Proving Temple's hypothesis for ¹Σg⁺, ³Σu⁺ and ¹Σu⁺ in two electrons on four charges 2/3 (line, R = 2.5 bohr)

Two electrons move in the continuum around fixed point charges: X(1), X(2), X(3) and X(4) lie on a line in that order, with spacing R, where R = 2.5. In atomic units Ĥ = h₁ + h₂ + 1/r₁₂, with h = −∇²/2 − (2/3)/r_X(1) − (2/3)/r_X(2) − (2/3)/r_X(3) − (2/3)/r_X(4). Energies omit the Coulomb energy among the centres, 3·(4/9)/2.5 + 2·(4/9)/5 + (4/9)/7.5 ≈ 0.770. The point group is D∞h, of whose rotations about the z axis only multiples of 45° are used to sort the states. In each of the sectors ¹Σg⁺ (totally symmetric), ³Σu⁺ (transforming like z) and ¹Σu⁺, the levels are E₀ ≤ E₁ ≤ …, with each multiplet counted once. How much repulsion must a bound on E₁ keep for Temple's inequality to bound E₀?

Bounds are rounded outwards (lower ones and ρ down, upper ones up). Gaps and widths come from the printed numbers, and the gaps are rounded up.

For a normalized ψ of K symmetrized correlated Gaussians, λ = ⟨Ĥ⟩ is an upper bound and r = (Ĥ − λ)ψ is the residual. If λ < ρ ≤ E₁, then (Ĥ − E₀)(Ĥ − ρ) ≥ 0, which gives Temple's E₀ ≥ λ − ‖r‖²/(ρ − λ). Even with half its kinetic energy, h is certified to stay above −1.21. So with T the electrons' kinetic energy and any s > 0, Ĥ + c ≥ (T + s)/2 for c = 2.42 + s/2. Dividing the product by Ĥ + c discounts the residual's short wavelengths, and gives the weighted bound E₀ ≥ λ − μ(ρ + c)/(ρ − λ) for a certified μ ≥ 2⟨r|(T + s)⁻¹|r⟩. Both norms are rounded up far enough to cover the rounding of λ.

The states of h below −0.176 are counted by the eigenvalues above 1 of its Birman–Schwinger kernel. Expanding that in 1540 Sturmians, with a bound on the rest, shows that eigenvalue number 28 is at most 0.984, so there are only 27: 5×σg + 4×σu + 3×πu + 2×πg + 2×δg + δu + φu. Gaussian orbitals |i⟩ approximate those, and πu + σu + σg + πg more allow for correlation. Bounds on their residuals prove h ≥ Σ eᵢ|i⟩⟨i| − 0.176(1 − P), where P projects on all 33. These are the main ones used below, with their radius about the centre of charge, their mean inverse distance from each kind of centre (which shows where they sit) and their e:

orbital | √⟨r²⟩ | ⟨1/r_X(1)⟩ | ⟨1/r_X(2)⟩ | e
1σg | 2.29 | 0.31 | 0.62 | −0.9179
1σu | 3.29 | 0.42 | 0.45 | −0.7598
2σg | 4.06 | 0.44 | 0.35 | −0.5807
2σu | 4.7 | 0.33 | 0.40 | −0.4128
3σg | 5.1 | 0.20 | 0.26 | −0.3833
3σu | 6.6 | 0.23 | 0.19 | −0.2829
4σu | 9.1 | 0.15 | 0.17 | −0.2139

Without repulsion a configuration has its bare energy, the sum of its e. A state with an electron outside P is only known to lie above −0.9179 − 0.176 = −1.0939, a ceiling on every bound from these orbitals. Bazley's projection restores part of the repulsion: by Cauchy–Schwarz, 1/r₁₂ is at least the operator that is (Q r₁₂ Q)⁻¹ on a set Q of configurations and 0 elsewhere, so that replacement lowers every level. A bound is set either by an eigenvalue of the matrix inside Q or by something left outside. Q starts from the lowest two configurations. Each later step adds the lowest one outside if that holds the bound down, and otherwise the one that gains most at that step. The first few give a certificate: with their bare energies D on a diagonal and a rounded matrix M ≥ Q r₁₂ Q, completing squares in D + M⁻¹ − x leaves as many negative ones as there are eigenvalues below x. That is done with the exact M⁻¹ and shown rounded, without terms under 0.0005, and rounding M and x can leave it a little below the table's row for the same configurations. The conclusions use each table's last row, and not these short certificates. Each table also shows how far below λ the two bounds on E₀ fall with that ρ, rounded up.

¹Σg⁺ has 6·7/2 (σg⊗σg) + 5·6/2 (σu⊗σu) + 4·5/2 (πu⊗πu) + 3·4/2 (πg⊗πg) + 2·3/2 (δg⊗δg) + 1·2/2 (δu⊗δu) + 1·2/2 (φu⊗φu) = 57 configurations. With K = 256 (44 s), λ = −1.48202461, ‖r‖² = 0.00209, s = 0.5, c = 2.67 and μ = 5.68×10⁻⁷.

added to Q | its bare energy | ρ set by | ρ | ρ − λ | Temple gap | weighted gap
nothing |  | (1σu)² | −1.520 | −0.03797539 | no bound | no bound
(1σg)² | −0.9179 − 0.9179 = −1.8358 | 1σg 2σg | −1.499 | −0.01697539 | no bound | no bound
(1σu)² | −0.7598 − 0.7598 = −1.5196 | Q's matrix | −1.496 | −0.01397539 | no bound | no bound
1σg 2σg | −0.9179 − 0.5807 = −1.4986 | 1σg 3σg | −1.302 | 0.18002461 | 0.0117 | 0.00000432
1σg 3σg | −0.9179 − 0.3833 = −1.3012 | Q's matrix | −1.272 | 0.21002461 | 0.00996 | 0.00000379
1σu 2σu | −0.7598 − 0.4128 = −1.1726 | Q's matrix | −1.266 | 0.21602461 | 0.00968 | 0.00000370
(2σg)² | −0.5807 − 0.5807 = −1.1614 | Q's matrix | −1.262 | 0.22002461 | 0.00950 | 0.00000364
all 57 |  | Q's matrix | −1.253 | 0.22902461 | 0.00913 | 0.00000352

In this order it takes three configurations to lift ρ above λ. For the first three, with x = −1.274:

rows of M | rows of M⁻¹, to four decimals | diagonal of D + M⁻¹ − x
2.93  −0.81  0.81 | 0.3725  0.0562  −0.0566 | −0.1893
−0.81  4.13  −1.23 | 0.0562  0.2743  0.0710 | 0.0287
0.81  −1.23  4.11 | −0.0566  0.0710  0.2757 | 0.0511

The quadratic form is about −0.189(v₁ − 0.297v₂ + 0.299v₃)² + 0.0680(v₃ + 0.797v₂)² + 0.0022v₂². Outside Q nothing is below 1σg 3σg at −1.3012, so E₁ ≥ −1.3012.

³Σu⁺ has 6·5 (σg⊗σu) + 4·3 (πu⊗πg) + 2·1 (δg⊗δu) = 44 configurations. With K = 256 (53 s), λ = −1.44122124, ‖r‖² = 0.00158, s = 0.5, c = 2.67 and μ = 3.69×10⁻⁷.

added to Q | its bare energy | ρ set by | ρ | ρ − λ | Temple gap | weighted gap
nothing |  | 1σu 2σg | −1.341 | 0.10022124 | 0.0158 | 0.00000490
1σg 1σu | −0.9179 − 0.7598 = −1.6777 | 1σu 2σg | −1.341 | 0.10022124 | 0.0158 | 0.00000490
1σu 2σg | −0.7598 − 0.5807 = −1.3405 | 1σg 2σu | −1.331 | 0.11022124 | 0.0144 | 0.00000449
1σg 2σu | −0.9179 − 0.4128 = −1.3307 | 1σg 3σu | −1.201 | 0.24022124 | 0.00658 | 0.00000226
1σg 3σu | −0.9179 − 0.2829 = −1.2008 | Q's matrix | −1.151 | 0.29022124 | 0.00545 | 0.00000194
2σg 2σu | −0.5807 − 0.4128 = −0.9935 | 1σu 3σg | −1.144 | 0.29722124 | 0.00532 | 0.00000190
1σu 3σg | −0.7598 − 0.3833 = −1.1431 | Q's matrix | −1.143 | 0.29822124 | 0.00530 | 0.00000189
all 44 |  | Q's matrix | −1.139 | 0.30222124 | 0.00523 | 0.00000187

Dropping the repulsion already gives ρ > λ. For the first three, with x = −1.152:

rows of M | rows of M⁻¹, to four decimals | diagonal of D + M⁻¹ − x
4.47  −1.25  0.74 | 0.2423  0.0492  −0.0293 | −0.2834
−1.25  5.68  −0.80 | 0.0492  0.1903  0.0242 | 0.0018
0.74  −0.80  4.78 | −0.0293  0.0242  0.2178 | 0.0391

The quadratic form is about −0.283(v₁ − 0.174v₂ + 0.103v₃)² + 0.0421(v₃ + 0.455v₂)² + 0.0016v₂². Outside Q nothing is below 1σg 3σu at −1.2008, so E₁ ≥ −1.2008.

¹Σu⁺ has 6·5 (σg⊗σu) + 4·3 (πu⊗πg) + 2·1 (δg⊗δu) = 44 configurations. With K = 256 (42 s), λ = −1.30979846, ‖r‖² = 0.00260, s = 0.5, c = 2.67 and μ = 1.15×10⁻⁶.

added to Q | its bare energy | ρ set by | ρ | ρ − λ | Temple gap | weighted gap
nothing |  | 1σu 2σg | −1.341 | −0.03120154 | no bound | no bound
1σg 1σu | −0.9179 − 0.7598 = −1.6777 | 1σg 2σu | −1.331 | −0.02120154 | no bound | no bound
1σu 2σg | −0.7598 − 0.5807 = −1.3405 | Q's matrix | −1.325 | −0.01520154 | no bound | no bound
1σg 2σu | −0.9179 − 0.4128 = −1.3307 | 1σg 3σu | −1.201 | 0.10879846 | 0.0239 | 0.00001553
1σg 3σu | −0.9179 − 0.2829 = −1.2008 | 1σu 3σg | −1.144 | 0.16579846 | 0.0157 | 0.00001059
1σu 3σg | −0.7598 − 0.3833 = −1.1431 | 1σg 4σu | −1.132 | 0.17779846 | 0.0147 | 0.00000995
1σg 4σu | −0.9179 − 0.2139 = −1.1318 | Q's matrix | −1.106 | 0.20379846 | 0.0128 | 0.00000883
all 44 |  | Q's matrix | −1.097 | 0.21279846 | 0.0123 | 0.00000851

In this order it takes three configurations to lift ρ above λ. For the first three, with x = −1.102:

rows of M | rows of M⁻¹, to four decimals | diagonal of D + M⁻¹ − x
2.84  −0.49  0.97 | 0.3821  0.0296  −0.0727 | −0.1936
−0.49  3.57  −1.12 | 0.0296  0.3054  0.0675 | 0.0669
0.97  −1.12  4.64 | −0.0727  0.0675  0.2470 | 0.0183

The quadratic form is about −0.194(v₁ − 0.153v₂ + 0.376v₃)² + 0.0714(v₂ + 0.790v₃)² + 0.0011v₃². Outside Q nothing is below 1σg 3σu at −1.2008, so E₁ ≥ −1.2008.

Below, E₀ is enclosed by λ and the smallest gap. Separate Ritz calculations bound E₁ from above. The width of E₀'s enclosure is given relative to the ionization energy (the ion's ground energy, from a separate trial function, less this level's upper bound: −0.918 + 1.482 = 0.564 for ¹Σg⁺, −0.918 + 1.441 = 0.523 for ³Σu⁺, −0.918 + 1.309 = 0.391 for ¹Σu⁺).

sector | leading configurations of E₀ → E₁ (uncertified) | E₀ | width | E₁ | E₁ − E₀
¹Σg⁺ | (1σg)² (76%) → (1σu)² (42%) | [−1.48202813, −1.48202461] | 0.00062% | [−1.253, −1.242] | [0.229, 0.241]
³Σu⁺ | 1σg 1σu (94%) → 1σu 2σg (72%) | [−1.44122311, −1.44122124] | 0.00036% | [−1.139, −1.127] | [0.302, 0.315]
¹Σu⁺ | 1σg 1σu (76%) → 1σg 2σu (33%) | [−1.30980697, −1.30979846] | 0.0022% | [−1.097, −1.080] | [0.212, 0.230]

The lowest triplet is ³Σu⁺, as the same methods give ³Σg⁺ ≥ −1.2647, ³Πu ≥ −1.1658 and at least −1.0939 in every other sector.